Choosing operators to bound an observable: three empty orbitals and three lone pairs of the nitrite ion with its O1–N and N–O3 bonds stretched to 2.70 Å

The nitrite ion (NO₂⁻, SMILES O=N[O-], with its heavy atoms numbered from the left), with its O1–N and N–O3 bonds stretched from 1.27 to 2.70 Å. It lies in the yz plane. We keep 6 electrons in 6 delocalized RHF/6-31G orbitals, named by their main parts, and freeze the other 18. Filled in the mean field: 1 = p(O3), 2 = pz(N), 3 = py(N). Empty: 4 = p(O1) − p′(O3), 5 = p(O1) + p′(O3), 6 = px(N).

Let a_p and b_p remove an up and a down electron from orbital p, and E_pq = a_p†a_q + b_p†b_q. Then H = Σ h_pq E_pq + ½ Σ (pq|rs) (E_pq E_rs − δ_qr E_ps) is defined by these rounded integrals, with h_pq = h_qp and (pq|rs) = (qp|rs) = (rs|pq). Any others are set to zero. That can drop small repulsion integrals, apart from their mean field, which we add to h. With that and the rounding, this H is only a model of the active space. Energies are in millihartree.
h11 = −1969, h22 = −2103, h33 = −2040, h44 = −1466, h55 = −1531, h66 = −2202, h12 = −5, h13 = 3, h14 = 4, h15 = 4, h23 = −52, h24 = 147, h25 = 105, h34 = −194, h35 = −250, h45 = 527
(11|11) = 790, (11|22) = 202, (11|33) = 224, (11|44) = 406, (11|55) = 387, (11|66) = 190, (22|22) = 603, (22|33) = 504, (22|44) = 239, (22|55) = 274, (22|66) = 594, (33|33) = 517, (33|44) = 258, (33|55) = 298, (33|66) = 545, (44|44) = 439, (44|55) = 421, (44|66) = 227, (55|55) = 411, (55|66) = 274, (66|66) = 729
(12|12) = 2, (13|13) = 3, (14|14) = 19, (15|15) = 17, (23|23) = 29, (24|24) = 33, (25|25) = 16, (26|26) = 32, (34|34) = 41, (35|35) = 86, (36|36) = 28, (45|45) = 283, (46|46) = 3, (56|56) = 6
(11|12) = −18, (11|13) = 11, (11|14) = 2, (11|15) = 2, (11|23) = 26, (11|24) = 42, (11|25) = −54, (11|34) = 100, (11|35) = −68, (11|45) = −273, (22|12) = 10, (22|13) = −5, (22|14) = −2, (22|15) = −2, (22|24) = −94, (22|35) = 131, (33|12) = 7, (33|13) = −5, (33|14) = −2, (33|15) = −2, (33|24) = −64, (33|35) = 125, (44|12) = −5, (44|13) = 4, (44|14) = 2, (44|24) = 39, (44|35) = −66, (55|12) = −4, (55|13) = 2, (55|24) = 26, (55|35) = −39, (66|12) = 10, (66|13) = −6, (66|14) = −2, (66|15) = −2, (66|24) = −96, (66|35) = 156
(12|14) = 4, (12|15) = −4, (12|24) = −4, (12|25) = 2, (12|34) = −3, (12|35) = 5, (12|45) = 8, (13|14) = 7, (13|15) = −6, (13|24) = 2, (13|34) = 2, (13|35) = −4, (13|45) = −5, (14|15) = −18, (14|35) = −2, (23|25) = 5, (23|34) = 5, (23|45) = −30, (24|35) = −47, (25|34) = −23, (25|45) = 54, (26|46) = −8, (34|45) = −103, (36|56) = 13

E₀ is the lowest energy of this finite-basis H for 6 electrons with total spin 0. ⟨H⟩ is linear in the moments γ_pq = ⟨E_pq⟩ and Γ(pq|rs) = ⟨E_pq E_rs⟩ − δ_qr γ_ps, the spin-free one- and two-electron reduced density matrices (RDMs). As H is real, we can take the state to be real, with γ_pq = γ_qp and Γ(pq|rs) = Γ(rs|pq) = Γ(qp|sr). Minimizing ⟨H⟩ over all values of the moments that meet a chosen set of necessary conditions is a semidefinite program, and gives a lower bound (the variational 2-RDM method, or bootstrap).

Our operators are the excitations E_pq, the triplet excitations M_pq = √6 b_p†a_q, the singlet pairs S_pq = b_q a_p + b_p a_q, the triplet pairs T_pq = √6 a_q a_p, the hole pairs S† and T†, and c_p = √2 a_p and c†. The square roots only clear fractions. Averaging a state over all directions of its spin leaves γ and Γ unchanged, so we always do so, for trial states too. Then γ and Γ determine the averages of our operators' products. Normal ordering gives
⟨E_pq†E_rs⟩ = δ_pr γ_qs + Γ(qp|rs)
⟨M_pq†M_rs⟩ = 3δ_pr γ_qs − Γ(qp|rs) − 2Γ(qs|rp)
⟨S_pq†S_rs⟩ = Γ(pr|qs) + Γ(ps|qr)
⟨T_pq†T_rs⟩ = Γ(pr|qs) − Γ(ps|qr)
For holes, add 2δ_pq w_rs + 2δ_rs w_pq − δ_ps w_rq − δ_rq w_ps to each Γ(pq|rs), where w = δ − γ.

The N-representability conditions that we impose are:
- Sum rules, two for the number of electrons and one for the total spin: Σ γ_pp = 6, Σ_r Γ(pq|rr) = 5γ_pq and Σ_r Γ(pr|rq) = −γ_pq.
- Box bounds: 0 ≤ γ_pp ≤ 2, 0 ≤ Γ(pp|qq) ≤ 4, and any other γ is within ±1 and Γ within ±2.
- ⟨A†A⟩ ≥ 0 for each single operator A above.
- The square O†O has ⟨O†O⟩ ≥ 0 for every real combination O of the operators in a chosen basis, so that their moment matrix ⟨A†B⟩ is positive semidefinite. It has a block for each type of operator, and the constant 1 counts as type E. Complete blocks give the P (S, T), Q (S†, T†) and G (E, M) conditions.

This H is small enough to diagonalize, so we do that first. To make a trial state, we take the main kets of the exact lowest state, and optimize and round their amplitudes. This trial state, which we don't normalize, gives an upper bound. In its kets, pq creates the singlet pair a_p†b_q† + a_q†b_p†, and pp creates a_p†b_p†.
ψ = 50|12 33 46⟩ − 30|16 22 33⟩ + 27|16 22 35⟩ + 25|14 26 33⟩ − 24|16 25 34⟩ + 21|16 25 33⟩ + 20|16 24 55⟩ − 16|13 24 56⟩ + 15|15 22 36⟩ − 14|16 22 34⟩ + 12|14 26 35⟩ − 11|16 35 44⟩ + 10|14 26 55⟩ + 10|15 26 33⟩ + 9|16 22 55⟩ + 9|16 33 44⟩ − 7|14 22 36⟩ − 6|15 36 44⟩ − 6|16 23 45⟩ − 5|16 44 55⟩ + 2|12 44 56⟩
Its energy is U ≈ −6893.016. The orbitals hold 1.00, 1.19, 1.43, 0.78, 0.61 and 1.00 electrons, each rounded separately. By the gap we mean U minus the lower bound, and by a gain or loss a rise or fall of the lower bound. We also solve with complete blocks beforehand, and use that bound and E₀ to judge our progress and decide when to stop.

We want to bound X = γ11 in the lowest state with this number and spin. It is the number of electrons in orbital 1, and is 1.00 in ψ. That lowest state has ⟨H⟩ ≤ U, so we add that to the conditions, and find the least and the greatest X that they allow. We start from the 43 operators that come nearest to annihilating ψ, add 32 by a greedy search for the energy's bound, and drop 22 that add little to it. That gives this basis:
Block E: all but E12, E13, E16, E23, E26, E31, E36, E46, E51, E52, E56, E61, E62, E63, E64, E65 and E66
Block M: M24, M25
Block S: all but S16, S26, S36, S46 and S56
Block S†: S11†, S13†, S14†, S15†, S22†, S33†, S66†
Block T†: T12†, T13†, T14†, T15†, T23†, T25†, T34†, T35†

We first find the interval that complete blocks allow, so that we can stop if ours gets nearly as narrow. At each step we look for single operators or groups of up to three that would rule out the solution at either end, and shortlist them by cheap estimates that use ψ. We try each candidate by solving for both ends again, and keep the one that narrows the interval most per operator. Those that we show or work through are picked afterwards: the winner, the best for each end and for the energy, and a sample that favours the better ones. We give each with the lowest eigenvalue that its block would have at each end's solution, and with what it would gain for the energy's own lower bound. The ends are rounded outwards, and their rises and falls follow from the rounded ends. Choices are made before rounding, and ties or very near ties are broken arbitrarily. Gains, losses and computed bounds follow from the rounded gaps, so a very small gain or loss shows as zero. Moments, matrix entries, weights and other diagnostics are each rounded from unrounded values, so they can disagree in the last digits, or show as zero when small. Numbers are computed in floating point unless they are called proved. Proved bounds are also rounded outwards, and the proof rounds U up. By the minimizer we mean the optimal moments, taken near their analytic centre if they aren't unique.

Step 1. Now 0.578 ≤ X ≤ 1.741, and the gap is 96.1. We try 27 candidates, and show 9.
The solution with the least X has γ11 = 0.58 (1.00 in ψ), Γ(14|51) = 0.36 (0.19 in ψ; coefficient −36 in ⟨H⟩, counting every term with this moment), γ55 = 0.74, Γ(14|35) = 0.20, Γ(14|41) = −0.30, Γ(15|35) = −0.13, Γ(15|51) = −0.24 and Γ(35|53) = 0.07. For O = E41 − 0.9 E51 − 0.3 E35,
⟨O†O⟩ = [γ11 + Γ(14|41)] + 0.81[γ11 + Γ(15|51)] + 0.09[γ55 + Γ(35|53)] − 1.8Γ(14|51) − 0.6Γ(14|35) + 0.54Γ(15|35) = 0.28 + 0.28 + 0.07 − 0.65 − 0.12 − 0.07 = −0.21, against 0.33 in ψ.
add | eigenvalue at the least X | at the greatest | rise of the least X | fall of the greatest | gain for the energy
E12 | −0.10 | −1.0 | 0.007 | 0.081 | 3.2
E13 | −0.27 | −0.47 | 0.047 | 0.042 | 13.0
E51 | −0.38 | −0.021 | 0.018 | 0.002 | 3.6
E52 | −0.89 | −0.45 | 0.058 | 0.031 | 14.4
M13 | −0.0060 | −0.35 | 0.000 | 0.005 | 0.1
M23 | −0.87 | −0.19 | 0.007 | 0.003 | 2.1
M35, M53, M66 | −6.3 | −5.1 | 0.064 | 0.050 | 18.1
S24† | −0.49 | −0.15 | 0.004 | 0.004 | 0.9
S35† | −0.23 | −0.22 | 0.010 | 0.012 | 3.5
We keep E13, which moves an electron from py(N) to p(O3).

Step 2. Now 0.625 ≤ X ≤ 1.699, and the gap is 83.1. We try 25 candidates, and show 8.
The solution with the least X has γ11 = 0.626 (1.00 in ψ), Γ(14|51) = 0.364 (0.19 in ψ; coefficient −36 in ⟨H⟩), γ55 = 0.71, Γ(14|35) = 0.14, Γ(14|41) = −0.346, Γ(15|35) = −0.09, Γ(15|51) = −0.22 and Γ(35|53) = 0.06. For O = E41 − 0.8 E51 − 0.3 E35,
⟨O†O⟩ = [γ11 + Γ(14|41)] + 0.64[γ11 + Γ(15|51)] + 0.09[γ55 + Γ(35|53)] − 1.6Γ(14|51) − 0.6Γ(14|35) + 0.48Γ(15|35) = 0.280 + 0.260 + 0.069 − 0.582 − 0.084 − 0.043 = −0.100, against 0.29 in ψ.
add | at the least | at the greatest | rise | fall | energy
E12 | −0.27 | −0.79 | 0.008 | 0.110 | 2.4
E23 | −0.90 | −0.68 | 0.048 | 0.029 | 9.9
E51 | −0.21 | −0.017 | 0.014 | 0.002 | 5.2
E52 | −0.84 | −0.38 | 0.049 | 0.033 | 11.8
E62, E63, E65 | −2.6 | −1.6 | 0.077 | 0.033 | 18.4
E63, E65 | −2.0 | −1.2 | 0.059 | 0.030 | 14.9
M23 | −0.77 | −0.22 | 0.006 | 0.002 | 1.4
S12† | −0.13 | −0.93 | 0.009 | 0.076 | 5.1
We keep E12, which moves an electron from pz(N) to p(O3).

Step 3. Now 0.633 ≤ X ≤ 1.589, and the gap is 80.7. We try 24 candidates, and show 6.
The solution with the greatest X has Γ(23|52) = 1.18 (−0.17 in ψ; coefficient 10 in ⟨H⟩), γ33 = 1.05, γ35 = −0.31, γ55 = 0.39, Γ(23|32) = −0.63 and Γ(25|52) = 0.04. For O = E23 − E25,
⟨O†O⟩ = [γ33 + Γ(23|32)] + [γ55 + Γ(25|52)] − 2[γ35 + Γ(23|52)] = 0.42 + 0.43 − 1.74 = −0.89, against 1.9 in ψ.
add | at the least | at the greatest | rise | fall | energy
E23 | −0.78 | −0.86 | 0.053 | 0.048 | 11.9
E52 | −0.85 | −0.62 | 0.051 | 0.048 | 13.3
E62, E63, E65 | −2.7 | −2.3 | 0.086 | 0.065 | 20.9
E63, E65 | −2.0 | −1.8 | 0.062 | 0.052 | 15.8
M23 | −0.80 | −0.55 | 0.006 | 0.005 | 1.8
S36, S56 | −2.1 | −2.3 | 0.053 | 0.046 | 14.7
We keep E23, which moves an electron from py(N) to pz(N).

Step 4. Now 0.686 ≤ X ≤ 1.541, and the gap is 68.8. We try 23 candidates, and show 7.
The solution with the greatest X has Γ(26|26) = −0.35 (0.00 in ψ; coefficient 32 in ⟨H⟩) and γ25 = 0.28 (0.02 in ψ; coefficient 210 in ⟨H⟩). For A = S22†, B = S25†, C = S13† and D = S66†,
⟨A†A⟩ = 4 − 4γ22 + 2Γ(22|22) = 0.50
⟨A†B⟩ = −2γ25 + 2Γ(22|25) = −0.29, ⟨B†B⟩ = 2 − γ22 − γ55 + Γ(22|55) + Γ(25|52) = 0.99
⟨A†C⟩ = 2Γ(12|32) = −0.02, ⟨B†C⟩ = Γ(12|35) + Γ(15|32) = −0.33, ⟨C†C⟩ = 2 − γ11 − γ33 + Γ(11|33) + Γ(13|31) = 0.29
⟨A†D⟩ = 2Γ(26|26) = −0.71, ⟨B†D⟩ = 2Γ(26|56) = −0.57, ⟨C†D⟩ = 2Γ(16|36) = −0.13, ⟨D†D⟩ = 4 − 4γ66 + 2Γ(66|66) = 1.58
So O = A + 0.8B + 0.7C + 0.7D has ⟨O†O⟩ = −0.57, against 1.0 in ψ.
add | at the least | at the greatest | rise | fall | energy
E52 | −0.20 | −0.18 | 0.030 | 0.031 | 6.9
E63, E64, E65 | −2.3 | −1.4 | 0.051 | 0.034 | 13.7
M11 | −0.16 | −0.16 | 0.001 | 0.004 | 0.6
M22 | −0.40 | −0.29 | 0.004 | 0.006 | 1.5
M66 | −2.6 | −2.7 | 0.020 | 0.033 | 6.0
S26, S46, S56 | −2.4 | −1.9 | 0.035 | 0.038 | 10.8
S25† | −0.36 | −0.36 | 0.008 | 0.014 | 1.7
We keep E52, which moves an electron from pz(N) to p(O1) + p′(O3).

Step 5. Now 0.716 ≤ X ≤ 1.510, and the gap is 61.9. We try 23 candidates, and show 11.
The solution with the least X has γ11 = 0.72 (1.00 in ψ), Γ(14|51) = 0.41 (0.19 in ψ; coefficient −36 in ⟨H⟩), Γ(12|21) = −0.01, Γ(12|41) = −0.45, Γ(12|51) = −0.08, Γ(14|41) = −0.40 and Γ(15|51) = −0.32. For O = E41 − 0.7 E51 + 0.5 E21,
⟨O†O⟩ = [γ11 + Γ(14|41)] + 0.49[γ11 + Γ(15|51)] + 0.25[γ11 + Γ(12|21)] − 1.4Γ(14|51) + Γ(12|41) − 0.7Γ(12|51) = 0.32 + 0.20 + 0.18 − 0.57 − 0.45 + 0.06 = −0.26, against 0.065 in ψ.
add | at the least | at the greatest | rise | fall | energy
E51 | −0.26 | −0.061 | 0.025 | 0.008 | 6.2
E62, E64, E65 | −2.1 | −1.6 | 0.040 | 0.036 | 9.7
E63, E64, E65 | −2.5 | −1.6 | 0.057 | 0.040 | 14.1
M11 | −0.11 | −0.14 | 0.002 | 0.003 | 0.4
M22 | −0.30 | −0.31 | 0.003 | 0.005 | 1.1
M35, M42, M66 | −2.9 | −3.9 | 0.032 | 0.040 | 8.6
M55 | −0.14 | −0.15 | 0.002 | 0.003 | 0.7
M66 | −1.7 | −2.5 | 0.013 | 0.025 | 3.9
S12† | −0.18 | −0.50 | 0.020 | 0.025 | 6.0
S24† | −0.18 | −0.17 | 0.002 | 0.007 | 0.5
S55† | −0.13 | −0.088 | 0.005 | 0.007 | 1.1
We keep S12†, which puts a singlet pair into p(O3) and pz(N).

Step 6. Now 0.736 ≤ X ≤ 1.485, and the gap is 55.9. We try 24 candidates, and show 6.
The solution with the greatest X has γ11 = 1.48 (1.00 in ψ). For A = T12†, B = T13†, C = T23† and D = T24†,
⟨A†A⟩ = 6 − 3γ11 − 3γ22 + Γ(11|22) − Γ(12|21) = 0.290
⟨A†B⟩ = −3γ23 + Γ(11|23) − Γ(12|31) = −0.115, ⟨B†B⟩ = 6 − 3γ11 − 3γ33 + Γ(11|33) − Γ(13|31) = 0.72
⟨A†C⟩ = 3γ13 + Γ(12|23) − Γ(13|22) = −0.184, ⟨B†C⟩ = −3γ12 + Γ(12|33) − Γ(13|32) = −0.41, ⟨C†C⟩ = 6 − 3γ22 − 3γ33 + Γ(22|33) − Γ(23|32) = 1.21
⟨A†D⟩ = 3γ14 + Γ(12|24) − Γ(14|22) = 0.501, ⟨B†D⟩ = Γ(12|34) − Γ(14|32) = 0.12, ⟨C†D⟩ = −3γ34 + Γ(22|34) − Γ(23|42) = 0.26, ⟨D†D⟩ = 6 − 3γ22 − 3γ44 + Γ(22|44) − Γ(24|42) = 1.58
So O = A + 0.4B + 0.4C − 0.4D has ⟨O†O⟩ = −0.041, against 0.80 in ψ.
add | at the least | at the greatest | rise | fall | energy
E31 | −0.51 | −0.22 | 0.020 | 0.007 | 1.9
M22 | −0.37 | −0.42 | 0.004 | 0.005 | 1.3
M66 | −2.0 | −2.8 | 0.016 | 0.030 | 5.2
S36, S56 | −1.3 | −1.4 | 0.025 | 0.029 | 7.8
S24† | −0.18 | −0.079 | 0.002 | 0.001 | 0.2
T24† | 0.039 | −0.17 | 0.000 | 0.001 | 0.0
We keep M66, which flips the spin in px(N).

Step 7. Now 0.752 ≤ X ≤ 1.455, and the gap is 50.7. We try 25 candidates, and show 5.
The solution with the least X has Γ(36|65) = −0.99 (−0.27 in ψ; coefficient 26 in ⟨H⟩), Γ(66|66) = 0.62 (0.00 in ψ), Γ(35|66) = −0.71 (−0.27 in ψ; coefficient 312 in ⟨H⟩), γ55 = 0.60, γ66 = 1.21, Γ(33|55) = 0.66 and Γ(35|53) = 0.30. For O = M35 − 0.7 M66,
⟨O†O⟩ = [3γ55 − 2Γ(33|55) − Γ(35|53)] + 0.49[3γ66 − 3Γ(66|66)] + 1.4[Γ(35|66) + 2Γ(36|65)] = 0.18 + 0.87 − 3.77 = −2.72, against 1.1 in ψ.
add | at the least | at the greatest | rise | fall | energy
E51 | −0.23 | −0.062 | 0.010 | 0.004 | 1.1
E64, E65 | −1.1 | −0.49 | 0.021 | 0.006 | 2.7
M35 | −1.9 | −1.6 | 0.023 | 0.016 | 5.2
S24† | −0.17 | −0.11 | 0.004 | 0.002 | 0.6
S45† | −0.073 | −0.068 | 0.002 | 0.006 | 0.3
We keep M35, which moves an electron from p(O1) + p′(O3) to py(N) and flips its spin.

Step 8. Now 0.775 ≤ X ≤ 1.439, and the gap is 45.5. We try 24 candidates, and show 10.
The solution with the least X has Γ(13|34) = −0.33 (0.00 in ψ; coefficient 4 in ⟨H⟩), Γ(13|31) = −0.65 (−0.28 in ψ; coefficient 3 in ⟨H⟩), Γ(13|24) = −0.34 (0.00 in ψ; coefficient 4 in ⟨H⟩), γ11 = 0.78, γ14 = 0.02, γ44 = 0.83, Γ(24|42) = −0.07, Γ(24|43) = −0.13 and Γ(34|43) = −0.38. For O = E31 + 0.6 E34 + 0.4 E24,
⟨O†O⟩ = [γ11 + Γ(13|31)] + 0.36[γ44 + Γ(34|43)] + 0.16[γ44 + Γ(24|42)] + 1.2[γ14 + Γ(13|34)] + 0.8Γ(13|24) + 0.48Γ(24|43) = 0.13 + 0.16 + 0.12 − 0.37 − 0.27 − 0.06 = −0.29, against 1.2 in ψ.
add | at the least | at the greatest | rise | fall | energy
E31 | −0.53 | −0.37 | 0.017 | 0.010 | 1.5
E63, E64, E65 | −1.4 | −0.86 | 0.034 | 0.023 | 6.7
M45 | −0.93 | −0.15 | 0.011 | 0.002 | 1.4
M53 | −0.21 | −0.16 | 0.003 | 0.005 | 1.0
M54 | −1.1 | −0.28 | 0.014 | 0.003 | 2.1
M54, M55 | −1.7 | −0.95 | 0.022 | 0.019 | 4.8
S36, S46, S56 | −1.3 | −0.80 | 0.028 | 0.020 | 5.9
S34† | −0.37 | −0.33 | 0.005 | 0.010 | 1.3
S45† | −0.041 | −0.074 | 0.002 | 0.010 | 0.3
S55† | −0.19 | −0.15 | 0.005 | 0.012 | 1.1
We keep E31, which moves an electron from p(O3) to py(N).

Step 9. Now 0.792 ≤ X ≤ 1.429, and the gap is 44.0. We try 26 candidates, and show 10.
The solution with the greatest X has Γ(56|65) = −0.38 (0.16 in ψ; coefficient 6 in ⟨H⟩) and γ45 = −0.36 (−0.19 in ψ; coefficient 1054 in ⟨H⟩). For A = M55, B = M54 and C = M66,
⟨A†A⟩ = 3γ55 − 3Γ(55|55) = 0.37
⟨A†B⟩ = 3γ45 − 3Γ(45|55) = −1.02, ⟨B†B⟩ = 3γ44 − 2Γ(44|55) − Γ(45|54) = 1.26
⟨A†C⟩ = −Γ(55|66) − 2Γ(56|65) = 0.29, ⟨B†C⟩ = −Γ(45|66) − 2Γ(46|65) = 1.16, ⟨C†C⟩ = 3γ66 − 3Γ(66|66) = 2.42
So O = A + 0.8B − 0.4C has ⟨O†O⟩ = −1.0, against 2.6 in ψ.
add | at the least | at the greatest | rise | fall | energy
E51 | −0.14 | −0.10 | 0.006 | 0.003 | 1.4
E63, E65 | −0.61 | −0.46 | 0.016 | 0.016 | 3.9
M11 | −0.42 | −0.16 | 0.009 | 0.002 | 2.1
M23 | −0.46 | −0.27 | 0.004 | 0.005 | 0.8
M54 | −1.2 | −0.34 | 0.015 | 0.004 | 2.1
M54, M55 | −1.9 | −1.0 | 0.024 | 0.021 | 5.1
S36, S46, S56 | −1.4 | −0.85 | 0.028 | 0.021 | 6.0
S44† | −0.12 | −0.092 | 0.002 | 0.009 | 0.8
S45† | −0.016 | −0.081 | 0.000 | 0.014 | 0.2
T25, T34, T35 | −1.0 | −0.58 | 0.027 | 0.018 | 5.0
We keep M54 and M55.

Step 10. Now 0.816 ≤ X ≤ 1.408, and the gap is 38.9. We try 27 candidates, and show 7.
The solution with the greatest X has γ11 = 1.407 (1.00 in ψ), γ44 = 0.54, γ55 = 0.42, Γ(11|11) = 0.815, Γ(14|15) = 0.163, Γ(44|55) = 0.27 and Γ(45|54) = −0.09. For O = S11† − 0.3 S45†,
⟨O†O⟩ = [4 − 4γ11 + 2Γ(11|11)] + 0.09[2 − γ44 − γ55 + Γ(44|55) + Γ(45|54)] − 1.2Γ(14|15) = 0.002 + 0.110 − 0.196 = −0.084, against 0.064 in ψ.
add | at the least | at the greatest | rise | fall | energy
E51 | −0.18 | −0.12 | 0.007 | 0.007 | 1.7
M11 | −0.40 | −0.14 | 0.009 | 0.003 | 1.5
S25† | −0.23 | −0.15 | 0.007 | 0.005 | 1.1
S44† | −0.12 | −0.10 | 0.003 | 0.011 | 0.9
S45† | −0.0050 | −0.10 | 0.000 | 0.019 | 0.4
S55† | −0.076 | −0.10 | 0.003 | 0.010 | 0.7
T25, T34, T35 | −0.33 | −0.24 | 0.007 | 0.007 | 1.0
We keep S45†, which puts a singlet pair into p(O1) − p′(O3) and p(O1) + p′(O3).

Step 11. Now 0.816 ≤ X ≤ 1.389, and the gap is 38.5. We try 25 candidates, and show 9.
The solution with the least X has Γ(36|46) = 0.23 (0.00 in ψ; coefficient 0 in ⟨H⟩). For A = S34†, B = S66† and C = S45†,
⟨A†A⟩ = 2 − γ33 − γ44 + Γ(33|44) + Γ(34|43) = 0.37
⟨A†B⟩ = 2Γ(36|46) = 0.45, ⟨B†B⟩ = 4 − 4γ66 + 2Γ(66|66) = 0.23
⟨A†C⟩ = −γ35 + Γ(34|45) + Γ(35|44) = 0.52, ⟨B†C⟩ = 2Γ(46|56) = −0.03, ⟨C†C⟩ = 2 − γ44 − γ55 + Γ(44|55) + Γ(45|54) = 0.88
So O = A − 0.9B − 0.5C has ⟨O†O⟩ = −0.58, against 0.34 in ψ.
add | at the least | at the greatest | rise | fall | energy
E51 | −0.18 | −0.11 | 0.007 | 0.012 | 1.5
M11 | −0.40 | −0.092 | 0.009 | 0.002 | 1.6
M12 | −0.0028 | −0.11 | 0.001 | 0.001 | 0.0
M14 | −0.010 | −0.21 | 0.001 | 0.003 | 0.1
M34 | −0.16 | −0.12 | 0.002 | 0.002 | 0.4
S23†, S55† | −0.52 | −0.32 | 0.011 | 0.016 | 2.2
S25† | −0.26 | −0.23 | 0.008 | 0.010 | 1.3
S34† | −0.36 | −0.33 | 0.009 | 0.024 | 2.0
T25, T34, T35 | −0.33 | −0.24 | 0.007 | 0.007 | 1.0
We keep S34†, which puts a singlet pair into py(N) and p(O1) − p′(O3).

Step 12. Now 0.825 ≤ X ≤ 1.365, and the gap is 36.5. We try 26 candidates, and show 8.
The solution with the least X has Γ(26|56) = −0.20 (0.00 in ψ; coefficient 0 in ⟨H⟩) and γ22 = 1.29 (1.19 in ψ). For A = S66†, B = S25† and C = S22†,
⟨A†A⟩ = 4 − 4γ66 + 2Γ(66|66) = 0.24
⟨A†B⟩ = 2Γ(26|56) = −0.40, ⟨B†B⟩ = 2 − γ22 − γ55 + Γ(22|55) + Γ(25|52) = 0.56
⟨A†C⟩ = 2Γ(26|26) = −0.05, ⟨B†C⟩ = −2γ25 + 2Γ(22|25) = −0.23, ⟨C†C⟩ = 4 − 4γ22 + 2Γ(22|22) = 0.22
So O = A + 0.8B + 0.7C has ⟨O†O⟩ = −0.26, against 0.64 in ψ.
add | at the least | at the greatest | rise | fall | energy
M11 | −0.42 | −0.15 | 0.009 | 0.004 | 1.9
M14 | −0.0076 | −0.35 | 0.000 | 0.006 | 0.1
M21 | −0.16 | −0.10 | 0.001 | 0.001 | 0.2
S24† | −0.13 | −0.13 | 0.003 | 0.005 | 0.5
S25† | −0.22 | −0.37 | 0.005 | 0.029 | 1.7
S26†, S36† | −0.22 | −0.35 | 0.000 | 0.001 | 0.1
S44† | −0.25 | −0.14 | 0.003 | 0.012 | 1.4
S55† | −0.14 | −0.12 | 0.003 | 0.010 | 0.9
We keep S25†, which puts a singlet pair into pz(N) and p(O1) + p′(O3).

Step 13. Now 0.830 ≤ X ≤ 1.336, and the gap is 34.8. We try 28 candidates, and show 6.
The solution with the least X has γ45 = −0.41 (−0.19 in ψ; coefficient 1054 in ⟨H⟩) and γ23 = −0.05 (−0.17 in ψ; coefficient −104 in ⟨H⟩). For A = T24†, B = T34†, C = T35† and D = T25†,
⟨A†A⟩ = 6 − 3γ22 − 3γ44 + Γ(22|44) − Γ(24|42) = 0.47
⟨A†B⟩ = −3γ23 + Γ(23|44) − Γ(24|43) = 0.13, ⟨B†B⟩ = 6 − 3γ33 − 3γ44 + Γ(33|44) − Γ(34|43) = 0.61
⟨A†C⟩ = Γ(23|45) − Γ(25|43) = 0.39, ⟨B†C⟩ = −3γ45 + Γ(33|45) − Γ(34|53) = 0.32, ⟨C†C⟩ = 6 − 3γ33 − 3γ55 + Γ(33|55) − Γ(35|53) = 0.47
⟨A†D⟩ = −3γ45 + Γ(22|45) − Γ(24|52) = 0.47, ⟨B†D⟩ = Γ(23|54) − Γ(24|53) = 0.65, ⟨C†D⟩ = −3γ23 + Γ(23|55) − Γ(25|53) = 0.24, ⟨D†D⟩ = 6 − 3γ22 − 3γ55 + Γ(22|55) − Γ(25|52) = 1.14
So O = A + 0.9B − 0.9C − 0.7D has ⟨O†O⟩ = −0.26, against 1.7 in ψ.
add | at the least | at the greatest | rise | fall | energy
E51 | −0.18 | −0.079 | 0.008 | 0.003 | 1.0
M11, M32 | −0.60 | −0.51 | 0.009 | 0.005 | 1.7
M53 | −0.13 | −0.018 | 0.001 | 0.001 | 0.1
S23†, S44†, S55† | −0.58 | −0.26 | 0.025 | 0.028 | 5.2
S26†, S36† | −0.21 | −0.48 | 0.000 | 0.002 | 0.1
T24† | −0.19 | −0.13 | 0.001 | 0.001 | 0.2
We keep S23†, S44† and S55†.

We have added 16 operators. We stop here to keep the program small. A greedy search for the energy's bound, in which we allow larger groups, would have added E12, E13, E23, E31, E51, E52, E62, E63, E64, E65, M66, S23†, S34†, S45†, S55† and T24† instead.
basis | least X | greatest X | energy's gap
chosen for X | 0.85 | 1.31 | 29.60
chosen for the energy | 0.85 | 1.37 | 29.22
complete | 0.90 | 1.26 | 17.85

For a proof, we bound H + fX from below with our basis, where 1/|f| is about the multiplier of the energy condition at each end. The certificates, rounded to rational numbers and verified in exact arithmetic, prove that in every state with this number and spin:
⟨H⟩ + 210X ≥ −6713.4, so ⟨H⟩ ≤ −6893.0 gives X ≥ 0.85.
⟨H⟩ − 120X ≥ −7050.1, so ⟨H⟩ ≤ −6893.0 gives X ≤ 1.31.
So we have proved 0.85 ≤ X ≤ 1.31 in the lowest state of this H with this number and spin. The exact state from our earlier diagonalization has X ≈ 1.00.